Choosing N-representability conditions beyond P, Q and G: three C–C π bonds and one C–C σ bond of triacetylene with its C3–C4–C5 angle at 180°

Triacetylene (C₆H₂, SMILES C#CC#CC#C, with its heavy atoms numbered from the left), with its C3–C4–C5 angle set to 180°. It lies in the xy plane. Bond lengths in Å: C1–C2 1.21; C2–C3 1.35; C3–C4 1.22. We keep 8 electrons in 8 atom-centred combinations of RHF/6-31G orbitals, and freeze the other 30. They are 1 = sp(C2→C3), 2 = sp(C3→C2), 3 = pz(C3), 4 = pz(C4), 5 = p(C3), 6 = p(C4), 7 = pz(C1), 8 = pz(C2).

H = Σ h_pq E_pq + ½ Σ (pq|rs)(E_pq E_rs − δ_qr E_ps), where E_pq = a_p†a_q + b_p†b_q, and a and b annihilate up and down electrons. Our bounds are for this finite model, defined by these rounded integrals, with h_pq = h_qp, (pq|rs) = (qp|rs) = (rs|pq) and all others zero. Repulsion integrals under 2 were replaced by their mean field. All energies are in millihartree.
h11 = −3158, h22 = −3420, h33 = −3085, h44 = −2426, h55 = −3058, h66 = −2436, h77 = −1896, h88 = −2764, h12 = −595, h34 = −144, h37 = 7, h38 = −124, h47 = −5, h48 = 12, h56 = −151, h78 = −136
(11|11) = 883, (11|22) = 570, (11|33) = 415, (11|44) = 223, (11|55) = 411, (11|66) = 236, (11|77) = 313, (11|88) = 664, (22|22) = 883, (22|33) = 654, (22|44) = 313, (22|55) = 641, (22|66) = 316, (22|77) = 223, (22|88) = 420, (33|33) = 640, (33|44) = 355, (33|55) = 561, (33|66) = 345, (33|77) = 193, (33|88) = 335, (44|44) = 633, (44|55) = 340, (44|66) = 558, (44|77) = 135, (44|88) = 195, (55|55) = 614, (55|66) = 349, (55|77) = 200, (55|88) = 327, (66|66) = 614, (66|77) = 141, (66|88) = 206, (77|77) = 626, (77|88) = 354, (88|88) = 659
(12|12) = 13, (13|13) = 3, (15|15) = 3, (16|16) = 3, (17|17) = 2, (18|18) = 91, (23|23) = 89, (24|24) = 2, (25|25) = 87, (26|26) = 2, (28|28) = 3, (34|34) = 6, (35|35) = 33, (38|38) = 4, (46|46) = 33, (56|56) = 6, (78|78) = 6
(11|34) = −12, (11|37) = 2, (11|48) = 6, (11|56) = −12, (11|78) = −23, (22|34) = −24, (22|37) = 6, (22|56) = −23, (22|78) = −12, (33|12) = −9, (33|34) = −12, (33|37) = 6, (33|38) = −7, (33|56) = −12, (33|78) = −7, (44|12) = −6, (44|34) = −11, (44|38) = −7, (44|47) = 3, (44|48) = 5, (44|56) = −11, (44|78) = −2, (55|12) = −9, (55|34) = −11, (55|37) = 5, (55|38) = −6, (55|56) = −12, (55|78) = −7, (66|12) = −6, (66|34) = −11, (66|38) = −6, (66|47) = 2, (66|48) = 4, (66|56) = −12, (66|78) = −2, (77|12) = −6, (77|34) = −2, (77|37) = 6, (77|38) = −7, (77|47) = 3, (77|48) = 2, (77|56) = −3, (77|78) = −10, (88|12) = −9, (88|34) = −8, (88|38) = −7, (88|48) = 6, (88|56) = −8, (88|78) = −11
(12|38) = 5, (13|18) = 7, (13|23) = 3, (13|28) = 2, (15|25) = 3, (16|25) = 5, (17|18) = −11, (17|23) = −3, (18|23) = 27, (18|24) = −3, (18|28) = 3, (23|24) = −11, (23|28) = 7, (25|26) = −10, (34|56) = 4, (35|46) = 5

How cheaply can we bound the energy E of the lowest singlet to within 1.5? The variational 2-RDM (two-electron reduced density matrix) lower bound, or bootstrap, is a semidefinite program. Its unknowns are the one- and two-body moments (expectation values), and it minimizes ⟨H⟩ under conditions that the true state meets. The moments that it finds, the minimizer, need not be those of any state. They can be taken real, and averaged over spin rotations and the changes of orbitals' signs that leave H unchanged. We start with the sum rules ⟨N⟩ = 8, ⟨E_pq N⟩ = 8⟨E_pq⟩ and ⟨S²⟩ = 0, and with ⟨O†O⟩ ≥ 0 for every O that removes two electrons (the P condition), adds two (Q) or moves one (G). At each step we try further conditions, going on to larger ones, up to a limit, if none gains much. We shortlist them by their results, and from that list keep the cheapest that meets the target, or else the cheapest that gains at least half as much as the best.

For orbital 1, say, α1 = a1†a1, β1 = b1†b1, α1′ = 1 − α1, n1 = E11, q1 = n1 − 1, S1 is its spin, and s1 projects on single occupation. A configuration lists the number of electrons in each orbital. The upper bound comes from a trial state, here the lowest singlet eigenvector, at −14541.92. Its main configurations, with their weights rounded down, are 11111111 13.6%, 02111111 5.3%, 20111111 5.2%, 11112011 4.0%, 11110211 3.9%, 11021111 3.6%. Numbers are computed in floating point unless they are called proved. Proved bounds are rounded outwards. Unproved energies and gains can be off by 1 in their last digit, as we round them so that they add up. Working uses the printed numbers, an expectation value given without working uses the unrounded moments, and a 0 may be a small number rounded.

Step 1. P, Q and G give −14554.35, which leaves a gap of 12.43. We show a few of the moments, rounded, in units of 10⁻⁴. We mostly pick ones that differ a lot from the trial state's, or that a test below depends on.
moment | meaning | trial state | minimizer
S1·S2 | spin correlation of sp(C2→C3) and sp(C3→C2) | −4163 | −4249
S2·S5 | spin correlation of sp(C3→C2) and p(C3) | 133 | 235
S5·S7 | spin correlation of p(C3) and pz(C1) | 63 | −43
S5·S8 | spin correlation of p(C3) and pz(C2) | −46 | 71
S6·S7 | spin correlation of p(C4) and pz(C1) | −65 | 41
E83 | an electron from pz(C3) to pz(C2) | 3141 | 3329
E52² | a pair from sp(C3→C2) to p(C3) | −68 | −182
Against the trial state, the minimizer changes the terms of H that move no electrons by −21.4. Among the others, it saves most on moving an electron from pz(C3) to pz(C2) (−6.2).

To find the numbered tests, we scan thousands of simple inequalities at the minimizer, and pick a few that it breaks, favouring short ones with a large estimated gain. For contrast, we sometimes add one that it meets.

Erdahl's T2 condition is ⟨O†O + OO†⟩ ≥ 0 for any sum O of products of a creator followed by two annihilators. The three-body terms cancel.
(1) This tests the spins and occupations of sp(C2→C3), sp(C3→C2) and p(C3) with the T2 operators u = b2†a1a2, v = b3†a1a3 and w = b5†a1a5, writing (u,v) for ⟨u†v + vu†⟩.
(u,u) = ⟨α1α2β2′ + α1′α2′β2⟩ = ⟨½ s2 + ⅔ S1·S2⟩ = ½(5669) + ⅔(−4249) ≈ 1.8
(v,v) = ⟨α1α3β3′ + α1′α3′β3⟩ = ⟨½ s3 + ⅔ S1·S3⟩ = ½(6064) + ⅔(−224) ≈ 2883
(w,w) = ⟨α1α5β5′ + α1′α5′β5⟩ = ⟨½ s5 + ⅔ S1·S5⟩ = ½(6103) + ⅔(−238) ≈ 2893
(u,v) = ⟨−a2†b3†b2a3⟩ = ⟨⅔ S2·S3⟩ = ⅔(222) = 148
(u,w) = ⟨−a2†b5†b2a5⟩ = ⟨⅔ S2·S5⟩ = ⅔(235) ≈ 157
(v,w) = ⟨−a3†b5†b3a5⟩ = ⟨⅔ S3·S5⟩ = ⅔(246) = 164
For O = 20u − v − w, (O,O) = 400(1.8) + 2883 + 2893 − 40(148) − 40(157) + 2(164) = −5376, which is impossible. The trial state gives 4937.

T1 is like T2, but for products of three annihilators.
(2) This tests the amplitude for moving two electrons from sp(C2→C3) and sp(C3→C2) to p(C3) and p(C4) with the T1 operators u = a1a2b5, v = a5b5a6 and w = b1a2a5.
(u,u) = ⟨α1α2β5 + α1′α2′β5′⟩ = ⟨¼ + ¼ q1q2 + ¼ q1q5 + ¼ q2q5 + ⅓ S1·S2 − ⅓ S1·S5 − ⅓ S2·S5⟩ = 2500 + ¼(−4329) + ¼(160) + ¼(−161) + ⅓(−4249) − ⅓(−238) − ⅓(235) ≈ 2.2
(v,v) = ⟨α5β5α6 + α5′β5′α6′⟩ = ⟨½ − ½ s5 + ½ q5q6⟩ = 5000 − ½(6103) + ½(−3895) = 1
(w,w) = ⟨β1α2α5 + β1′α2′α5′⟩ = ⟨¼ + ¼ q1q2 + ¼ q1q5 + ¼ q2q5 − ⅓ S1·S2 − ⅓ S1·S5 + ⅓ S2·S5⟩ = 2500 + ¼(−4329) + ¼(160) + ¼(−161) − ⅓(−4249) − ⅓(−238) + ⅓(235) = 2991.5
(u,v) = ⟨−a5†a6†a2a1⟩ = ⟨−⅙ E51E62 + ⅙ E61E52⟩ = −⅙(179) + ⅙(183) ≈ 0.7
(u,w) = ⟨−a1†b5†b1a5⟩ = ⟨⅔ S1·S5⟩ = ⅔(−238) ≈ −159
(v,w) = ⟨a6†b5†b1a2⟩ = ⟨⅓ E51E62 + ⅙ E61E52⟩ = ⅓(179) + ⅙(183) ≈ 90
For O = 16u − 9v + w, (O,O) = 256(2.2) + 81(1) + 2991.5 − 288(0.7) + 32(−159) − 18(90) ≈ −3274, which is impossible. The trial state gives 3046. Mixing in 3274/6320 ≈ 52% of the trial state would repair it, so alone it can close at most that much of the gap.

Braces limit O to some orbitals. Three sets in braces give the orbitals for each of O's three factors. We can ask that a few orbitals have a positive reduced density matrix, with only the electron numbers and spins that the other orbitals can complete. Its higher moments are new unknowns, shared with any other condition on those orbitals.
A condition's cost is its number of Lagrange multipliers: one for an equation or inequality, and r(r + 1)/2 for each spin block with r rows, which makes 6304 for P, Q and G. Its least eigenvalue is that of its matrix at the current minimizer, in the moments' units, with a row for each distinct product of operators. Its gain is the rise in the bound when we add it and solve again. A density matrix has a row for each allowed state. Higher moments are chosen to make the least eigenvalue as large as possible, even where kept conditions share them.
To search for good orbitals for a type of condition, we estimate the gains of many choices, solve with up to three of the most promising, and list the best. Other candidates may just take the orbitals of a numbered test. In all we solve with 13 conditions, and list 9.
condition | cost | least eigenvalue | gain
(2) alone | 1 | – | 0.33
(2) with any coefficients | 6 | −9.8 | 0.35
(1) with any coefficients | 6 | −14 | 0.61
density matrix of {1,2,5} | 105 | −2.1 | 1.13
T2 on {2,3,5}†{1}{2,3,5} | 216 | −14 | 0.71
density matrices of {1,2,5}, {1,2,6} and {1,2,8} | 315 | −2.5 | 1.81
T2 on {1,2,3,4,6,8}†{2}{1,7} | 378 | −23 | 0.71
T1 on {1,7}{1,3,7}{1,2,4,8} | 490 | −34 | 2.04
T1 on {1,2,4,5,6} | 875 | −28 | 1.60
We keep the density matrix of {1,2,5}, and the gap falls to 11.30.

Step 2.
moment | meaning | trial state | minimizer
S1·S2 | spin correlation of sp(C2→C3) and sp(C3→C2) | −4163 | −4211
S1·S6 | spin correlation of sp(C2→C3) and p(C4) | 133 | 195
S1·S8 | spin correlation of sp(C2→C3) and pz(C2) | 145 | 276
S2·S8 | spin correlation of sp(C3→C2) and pz(C2) | −153 | −287
E83 | an electron from pz(C3) to pz(C2) | 3141 | 3306

(3) This tests the amplitude for moving two electrons from sp(C2→C3) and sp(C3→C2) to p(C3) and p(C4) with the T1 operators u = a1a2b6, v = a5a6b6 and w = b1a2a6.
(u,u) = ⟨α1α2β6 + α1′α2′β6′⟩ = ⟨¼ + ¼ q1q2 + ¼ q1q6 + ¼ q2q6 + ⅓ S1·S2 − ⅓ S1·S6 − ⅓ S2·S6⟩ = 3
(v,v) = ⟨α5α6β6 + α5′α6′β6′⟩ = ⟨½ − ½ s6 + ½ q5q6⟩ = 3
(w,w) = ⟨β1α2α6 + β1′α2′α6′⟩ = ⟨¼ + ¼ q1q2 + ¼ q1q6 + ¼ q2q6 − ⅓ S1·S2 − ⅓ S1·S6 + ⅓ S2·S6⟩ = 2688
(u,v) = ⟨a5†a6†a2a1⟩ = ⟨⅙ E51E62 − ⅙ E61E52⟩ = −5
(u,w) = ⟨−a1†b6†b1a6⟩ = ⟨⅔ S1·S6⟩ = 130
(v,w) = ⟨a5†b6†b1a2⟩ = ⟨⅙ E51E62 + ⅓ E61E52⟩ = 75
For O = 15u + 11v − w, (O,O) = 225(3) + 121(3) + 2688 + 330(−5) − 30(130) − 22(75) = −3474, which is impossible. The trial state gives 3254. So alone it can close at most 3474/6728 ≈ 52% of the gap.

(4) This tests the spins and occupations of sp(C2→C3), sp(C3→C2) and pz(C2) with the T2 operators u = b1†a1a2, v = b6†a2a6 and w = b8†a2a8.
(u,u) = ⟨α1β1′α2 + α1′β1α2′⟩ = ⟨½ s1 + ⅔ S1·S2⟩ = ½(5632) + ⅔(−4211) ≈ 8.7
(v,v) = ⟨α2α6β6′ + α2′α6′β6⟩ = ⟨½ s6 + ⅔ S2·S6⟩ = ½(6105) + ⅔(−183) = 2930.5
(w,w) = ⟨α2α8β8′ + α2′α8′β8⟩ = ⟨½ s8 + ⅔ S2·S8⟩ = ½(6475) + ⅔(−287) ≈ 3046
(u,v) = ⟨a1†b6†b1a6⟩ = ⟨−⅔ S1·S6⟩ = −⅔(195) = −130
(u,w) = ⟨a1†b8†b1a8⟩ = ⟨−⅔ S1·S8⟩ = −⅔(276) = −184
(v,w) = ⟨−a6†b8†b6a8⟩ = ⟨⅔ S6·S8⟩ = ⅔(−9) = −6
For O = 20u + v + w, (O,O) = 400(8.7) + 2930.5 + 3046 + 40(−130) + 40(−184) + 2(−6) = −3115.5, which is impossible. The trial state gives 4635.

We solve with 13 conditions, and list 9.
condition | cost | least eigenvalue | gain
(3) alone | 1 | – | 0.24
(4) with any coefficients | 6 | −8.1 | 0.35
density matrix of {3,7,8} | 105 | −3.4 | 0.71
T1 on {3,4,7,8} | 220 | −53 | 1.14
density matrices of {1,2,3}, {1,2,6}, {1,2,8} and {3,7,8} | 420 | −3.4 | 2.12
T1 on {2,7}{1,2,8}{1,2,3,7} | 423 | −29 | 1.84
T1 on {1,7}{1,3,7}{1,2,4,8} | 490 | −33 | 1.74
density matrix of {1,2,6,8} | 945 | −0.58 | 1.52
T2 on {3,4,7,8}†{3,7}{3,4,7,8} | 1386 | −68 | 1.06
We keep T1 on {3,4,7,8}, and the gap falls to 10.16.

Step 3.
moment | meaning | trial state | minimizer
S1·S2 | spin correlation of sp(C2→C3) and sp(C3→C2) | −4163 | −4209
S1·S8 | spin correlation of sp(C2→C3) and pz(C2) | 145 | 285
S2·S8 | spin correlation of sp(C3→C2) and pz(C2) | −153 | −297
E83 | an electron from pz(C3) to pz(C2) | 3141 | 3266
E32² | a pair from sp(C3→C2) to pz(C3) | −70 | −199

(5) This tests the spins and occupations of sp(C2→C3), sp(C3→C2) and pz(C2) with the T2 operators u = b1†a1a2, v = b4†a2a4, w = b6†a2a6 and x = b8†a2a8.
(u,u) = ⟨α1β1′α2 + α1′β1α2′⟩ = ⟨½ s1 + ⅔ S1·S2⟩ = 10
(v,v) = ⟨α2α4β4′ + α2′α4′β4⟩ = ⟨½ s4 + ⅔ S2·S4⟩ = 2993
(w,w) = ⟨α2α6β6′ + α2′α6′β6⟩ = ⟨½ s6 + ⅔ S2·S6⟩ = 2920
(x,x) = ⟨α2α8β8′ + α2′α8′β8⟩ = ⟨½ s8 + ⅔ S2·S8⟩ = 3029
(u,v) = ⟨a1†b4†b1a4⟩ = ⟨−⅔ S1·S4⟩ = −147
(u,w) = ⟨a1†b6†b1a6⟩ = ⟨−⅔ S1·S6⟩ = −134
(u,x) = ⟨a1†b8†b1a8⟩ = ⟨−⅔ S1·S8⟩ = −190
(v,w) = ⟨−a4†b6†b4a6⟩ = ⟨⅔ S4·S6⟩ = 192
(v,x) = ⟨−a4†b8†b4a8⟩ = ⟨⅔ S4·S8⟩ = 259
(w,x) = ⟨−a6†b8†b6a8⟩ = ⟨⅔ S6·S8⟩ = −5
For O = 20u + v + w + x, (O,O) = 400(10) + 2993 + 2920 + 3029 + 40(−147) + 40(−134) + 40(−190) + 2(192) + 2(259) + 2(−5) = −5006, which is impossible. The trial state gives 4521.

T2′ extends T2 by letting each of its two squares add its own single annihilators, on any of the same orbitals, to O.
We solve with 18 conditions, and list 11.
condition | cost | least eigenvalue | gain
T1 on {1,2}{1,2}{2,3,4,5,6,7,8} | 372 | −51 | 1.70
density matrices of {1,2,3}, {1,2,6}, {1,2,8} and {3,7,8} | 420 | −1.9 | 1.43
density matrices of {1,2,3}, {1,2,6}, {1,2,8} and {4,5,6} | 420 | −1.9 | 1.41
T2 on {1,2,5,6}†{1,2}{1,5} | 484 | −29 | 0.46
T2 on {1,4,6,8}†{2}{1,4,6,8} | 664 | −14 | 0.72
T1 on {1,2,3,7,8} | 875 | −29 | 1.87
density matrix of {1,2,7,8} | 945 | −0.79 | 1.46
T2′ on {1,2,5,6}†{1,2,6}{1,5,6} | 2380 | −56 | 0.77
T1 on {1,2,3,4,7,8} | 2695 | −43 | 3.47
T2′ on {1,2,7,8} | 2928 | −37 | 1.01
T2 on {1,2,3,4,5,6,7,8}†{2}{1,2,5,6,7} | 3156 | −30 | 1.03
We keep T1 on {1,2,3,7,8}, and the gap falls to 8.29.

Step 4.
moment | meaning | trial state | minimizer
q4q6 | excess electrons in pz(C4) times excess electrons in p(C4) | −979 | −1075
S5·S8 | spin correlation of p(C3) and pz(C2) | −46 | 99
S6·S7 | spin correlation of p(C4) and pz(C1) | −65 | 77
E83 | an electron from pz(C3) to pz(C2) | 3141 | 3242
E65q1 | an electron from p(C3) to p(C4), times excess electrons in sp(C2→C3) | −69 | −13
Against the trial state, the minimizer changes the terms of H that move no electrons by −14.4. Among the others, it saves most on moving an electron from pz(C3) to pz(C2) (−3.3), then a pair from sp(C3→C2) to pz(C3) (−1.0).

(6) The spin of p(C3) can couple to p(C4) only while that holds one electron, and S5·S6 is −¾ in a singlet and ¼ in a triplet. So S5·S6 ≥ −¾ s6.
⟨¾ s6 + S5·S6⟩ = ¾(6101) + (−4560) = 15.75, so it holds. The trial state gives 27.3.

(7) This tests the amplitude for moving an electron from p(C3) to p(C4) with the T1 operators u = a1a2b6, v = a1a2b5, w = a1b2a5 and x = b1a2a6.
(u,u) = ⟨α1α2β6 + α1′α2′β6′⟩ = ⟨¼ + ¼ q1q2 + ¼ q1q6 + ¼ q2q6 + ⅓ S1·S2 − ⅓ S1·S6 − ⅓ S2·S6⟩ = 10
(v,v) = ⟨α1α2β5 + α1′α2′β5′⟩ = ⟨¼ + ¼ q1q2 + ¼ q1q5 + ¼ q2q5 + ⅓ S1·S2 − ⅓ S1·S5 − ⅓ S2·S5⟩ = 13
(w,w) = ⟨α1β2α5 + α1′β2′α5′⟩ = ⟨¼ + ¼ q1q2 + ¼ q1q5 + ¼ q2q5 − ⅓ S1·S2 + ⅓ S1·S5 − ⅓ S2·S5⟩ = 2668
(x,x) = ⟨β1α2α6 + β1′α2′α6′⟩ = ⟨¼ + ¼ q1q2 + ¼ q1q6 + ¼ q2q6 − ⅓ S1·S2 − ⅓ S1·S6 + ⅓ S2·S6⟩ = 2669
(u,v) = ⟨−b6†b5 + b6†b5α1 + b6†b5α2⟩ = ⟨⅙ E65 + ⅓ E65q1 + ⅓ E65q2 + ⅙ E15E61 + ⅙ E25E62⟩ = 36
(u,w) = ⟨−a2†b6†b2a5⟩ = ⟨−⅙ E65 − ⅙ E65q2 − ⅓ E25E62⟩ = −12
(u,x) = ⟨−a1†b6†b1a6⟩ = ⟨⅔ S1·S6⟩ = 144
(v,w) = ⟨−a2†b5†b2a5⟩ = ⟨⅔ S2·S5⟩ = 136
(v,x) = ⟨−a6†b1†b5a1⟩ = ⟨−⅙ E65 − ⅙ E65q1 − ⅓ E15E61⟩ = −6
(w,x) = 0
For O = 16u − 15v + w − x, (O,O) = 256(10) + 225(13) + 2668 + 2669 − 480(36) + 32(−12) − 32(144) − 30(136) + 30(−6) − 2(0) = −15710, which is impossible. The trial state gives 5697.

(8) An odd number of electrons in pz(C4), p(C3) and p(C4) leaves a net spin. With Y = q4 + q5 + q6 and T = S4 + S5 + S6, Y + 2Tz is odd, so its square is at least 1, and averaging over rotations gives 3Y² + 4T² ≥ 3.
⟨Y²⟩ = ⟨3 − s4 − s5 − s6 + 2 q4q5 + 2 q4q6 + 2 q5q6⟩ = 30000 − 6266 − 6099 − 6101 + 2(1065) + 2(−1075) + 2(−3887) = 3740
⟨T²⟩ = ⟨¾ s4 + ¾ s5 + ¾ s6 + 2 S4·S5 + 2 S4·S6 + 2 S5·S6⟩ = ¾(6266) + ¾(6099) + ¾(6101) + 2(−300) + 2(267) + 2(−4560) = 4663.5
⟨3Y² + 4T² − 3⟩ = 3(3740) + 4(4663.5) − 30000 = −126, which is impossible. The trial state gives 71.

Doublet or quartet limits O to that spin.
We solve with 15 conditions, and list 12.
condition | cost | least eigenvalue | gain
(7) with any coefficients | 10 | −32 | 0.15
(6) for every choice of orbitals | 56 | – | 0.00
(8) for every choice of orbitals | 56 | – | 0.07
density matrix of {4,5,6} | 105 | −1.3 | 0.19
T1 on {1,2,5,6} | 220 | −48 | 0.53
density matrix of {1,2,5,6} | 945 | −1.1 | 1.05
T2 on {1,2,5,6}†{1,2}{2,5,6} | 1200 | −37 | 0.72
density matrices of {1,2,3,7} and {1,2,5,6} | 1890 | −1.1 | 1.78
T1 on {1,2,3,4,7,8} | 2695 | −35 | 1.60
T2′ on {1,2,5,6} | 2928 | −52 | 0.78
T1 on {1,2,3,4,5,6,8} | 6958 | −53 | 2.96
quartet T2 on {1,2,4,5,6,7}†{1,3,4,5,6,7}{2,3,4,5,6,7} | 8001 | −40 | 1.74
We keep the density matrices of {1,2,3,7} and {1,2,5,6}, and the gap falls to 6.51.

Step 5.
moment | meaning | trial state | minimizer
S1·S4 | spin correlation of sp(C2→C3) and pz(C4) | 144 | 165
S5·S8 | spin correlation of p(C3) and pz(C2) | −46 | 61
S6·S7 | spin correlation of p(C4) and pz(C1) | −65 | 44
E83 | an electron from pz(C3) to pz(C2) | 3141 | 3246
E85E76 | electrons from p(C3) to pz(C2) and from p(C4) to pz(C1) | −2 | −197

(9) This tests the amplitude for moving two electrons from p(C3) and p(C4) to pz(C1) and pz(C2) with the T1 operators u = a4a5a6 and v = a4a7a8.
(u,u) = ⟨α4α5α6 + α4′α5′α6′⟩ = ⟨¼ + ¼ q4q5 + ¼ q4q6 + ¼ q5q6 + ⅓ S4·S5 + ⅓ S4·S6 + ⅓ S5·S6⟩ = 2500 + ¼(1033) + ¼(−1055) + ¼(−3867) + ⅓(−294) + ⅓(257) + ⅓(−4557) ≈ −3.6, which is already impossible
(v,v) = ⟨α4α7α8 + α4′α7′α8′⟩ = ⟨¼ + ¼ q4q7 + ¼ q4q8 + ¼ q7q8 + ⅓ S4·S7 + ⅓ S4·S8 + ⅓ S7·S8⟩ = 2500 + ¼(−394) + ¼(68) + ¼(−2931) + ⅓(−933) + ⅓(399) + ⅓(−4511) ≈ 4.1
(u,v) = ⟨a7†a8†a6a5⟩ = ⟨⅙ E75E86 − ⅙ E85E76⟩ = ⅙(−143) − ⅙(−197) = 9
For O = 2u − v, (O,O) = 4(−3.6) + 4.1 − 4(9) ≈ −46, which is impossible. The trial state gives 15.9. So alone it can close at most 46/61.9 ≈ 74% of the gap.

(10) This tests the amplitude for moving two electrons from sp(C3→C2) and pz(C3) to sp(C2→C3) and pz(C4) with the T2 operators u = a4†a1a2, v = b3†a1b1, w = b4†b1a2 and x = b7†a2b2.
(u,u) = ⟨α1α2α4′ + α1′α2′α4⟩ = ⟨¼ + ¼ q1q2 − ¼ q1q4 − ¼ q2q4 + ⅓ S1·S2 − ⅓ S1·S4 − ⅓ S2·S4⟩ = 2
(v,v) = ⟨α1β1β3′ + α1′β1′β3⟩ = ⟨½ − ½ s1 − ½ q1q3⟩ = 2075
(w,w) = ⟨β1α2β4′ + β1′α2′β4⟩ = ⟨¼ + ¼ q1q2 − ¼ q1q4 − ¼ q2q4 − ⅓ S1·S2 − ⅓ S1·S4 + ⅓ S2·S4⟩ = 2693
(x,x) = ⟨α2β2β7′ + α2′β2′β7⟩ = ⟨½ − ½ s2 − ½ q2q7⟩ = 2257
(u,v) = ⟨a4†b1†b3a2⟩ = ⟨⅙ E12E43 + ⅓ E42E13⟩ = −46
(u,w) = ⟨a1†b4†b1a4⟩ = ⟨−⅔ S1·S4⟩ = −110
(u,x) = ⟨−a1†b7†b2a4⟩ = ⟨−⅙ E12E74 − ⅓ E72E14⟩ = 11
(v,w) = ⟨a1†b4†b3a2⟩ = ⟨⅓ E12E43 + ⅙ E42E13⟩ = 2130
(v,x) = 0
(w,x) = ⟨b1†b7†b4b2⟩ = ⟨⅙ E12E74 − ⅙ E72E14⟩ = −640
For O = 20u − 3v + 3w + x, (O,O) = 400(2) + 9(2075) + 9(2693) + 2257 − 120(−46) + 120(−110) + 40(11) − 18(2130) − 6(0) + 6(−640) = −3451, which is impossible. The trial state gives 3894. So alone it can close at most 3451/7345 ≈ 47% of the gap.

We solve with 11 conditions, and list 9.
condition | cost | least eigenvalue | gain
(10) alone | 1 | – | 0.10
(9) alone | 1 | – | 0.13
(9) with any coefficients | 3 | −9.6 | 0.13
(10) with any coefficients | 10 | −9.8 | 0.13
density matrices of {1,2,4}, {3,5,6}, {3,7,8} and {4,5,6} | 420 | −1.8 | 0.61
T1 on {3,4,5}{2,4,6,8}{1,3,4,5,6} | 2934 | −24 | 0.68
T1 on {1,2,3,4,5,6,8} | 6958 | −36 | 1.55
all of T1 | 15792 | −49 | 2.85
quartet T2 | 25200 | −50 | 2.31
We keep T1 on {1,2,3,4,5,6,8}, and the gap falls to 4.96.

Step 6.
moment | meaning | trial state | minimizer
S5·S7 | spin correlation of p(C3) and pz(C1) | 63 | −1
S5·S8 | spin correlation of p(C3) and pz(C2) | −46 | 19
S6·S7 | spin correlation of p(C4) and pz(C1) | −65 | 7
E83 | an electron from pz(C3) to pz(C2) | 3141 | 3215
E81² | a pair from sp(C2→C3) to pz(C2) | −68 | −133

We solve with 10 conditions, and list 7.
condition | cost | least eigenvalue | gain
density matrices of {1,2,4}, {1,2,8}, {1,3,4} and {3,7,8} | 420 | −1.0 | 0.18
density matrix of {1,3,7,8} | 945 | −0.33 | 0.99
T2 on {3,4,5,7,8}†{4,7,8}{3,4,6,7,8} | 6600 | −15 | 0.21
T1 on {1,2,3,4,5,7,8} | 6958 | −16 | 0.75
T2 on {1,3,4,7,8}†{1,4,8}{2,3,4,7,8} | 10345 | −13 | 0.42
all of T1 | 15792 | −26 | 1.30
T2′ on {2,3,4,7,8}†{1,4,7,8}{1,2,3,7,8} | 16513 | −34 | 1.17
We keep the density matrix of {1,3,7,8}, and the gap falls to 3.97.

Step 7.
moment | meaning | trial state | minimizer
S5·S7 | spin correlation of p(C3) and pz(C1) | 63 | −33
S6·S7 | spin correlation of p(C4) and pz(C1) | −65 | 33
S6·S8 | spin correlation of p(C4) and pz(C2) | 45 | −42
E83 | an electron from pz(C3) to pz(C2) | 3141 | 3173
E52² | a pair from sp(C3→C2) to p(C3) | −68 | −116
Against the trial state, the minimizer changes the terms of H that move no electrons by −7.8. Among the others, it saves most on moving an electron from pz(C3) to pz(C2) (−1.1), then a pair from sp(C3→C2) to p(C3) (−0.4), then a pair from sp(C2→C3) to pz(C2) (−0.4).

We solve with 4 conditions, and list 3.
condition | cost | least eigenvalue | gain
density matrices of {1,2,4}, {1,2,8}, {1,3,4} and {1,3,5} | 420 | −0.50 | 0.06
density matrix of {2,4,5,6} | 945 | −0.07 | 0.21
all of T1 | 15792 | −54 | 0.72
We keep all of T1, and the gap falls to 3.25.

In one more step we solve with 3 conditions, but the one that we would keep narrows the gap by only 7%. We stop without it.

These seven additions cost 26785, and fall short of the target. Leaving out each addition in turn would lose 0.00, 0.00, 0.00, 0.30, 0.00, 0.41 and 0.72. For comparison, P, Q and G would leave 3.86 with all of T1 at a cost of 15792, or 0.71 with all of T2′ at a cost of 164856.

For the conditions that we kept, the Lagrange multipliers write H as a constant plus terms with nonnegative expectation values (a sum-of-squares certificate, too long to print). Rounding them and the trial state, checking in exact arithmetic and rounding the result outwards proves −14545.18 ≤ E ≤ −14541.92.
Evaluating the certificate in the trial state shows where the remaining gap is, rounded so as to add up: 0.19 in P, 0.10 in Q, 1.48 in G, 0.36 in the density matrices of {1,2,3,7} and {1,2,5,6}, 0.10 in the density matrix of {1,3,7,8} and 1.02 in all of T1. The other conditions have under 0.01 each.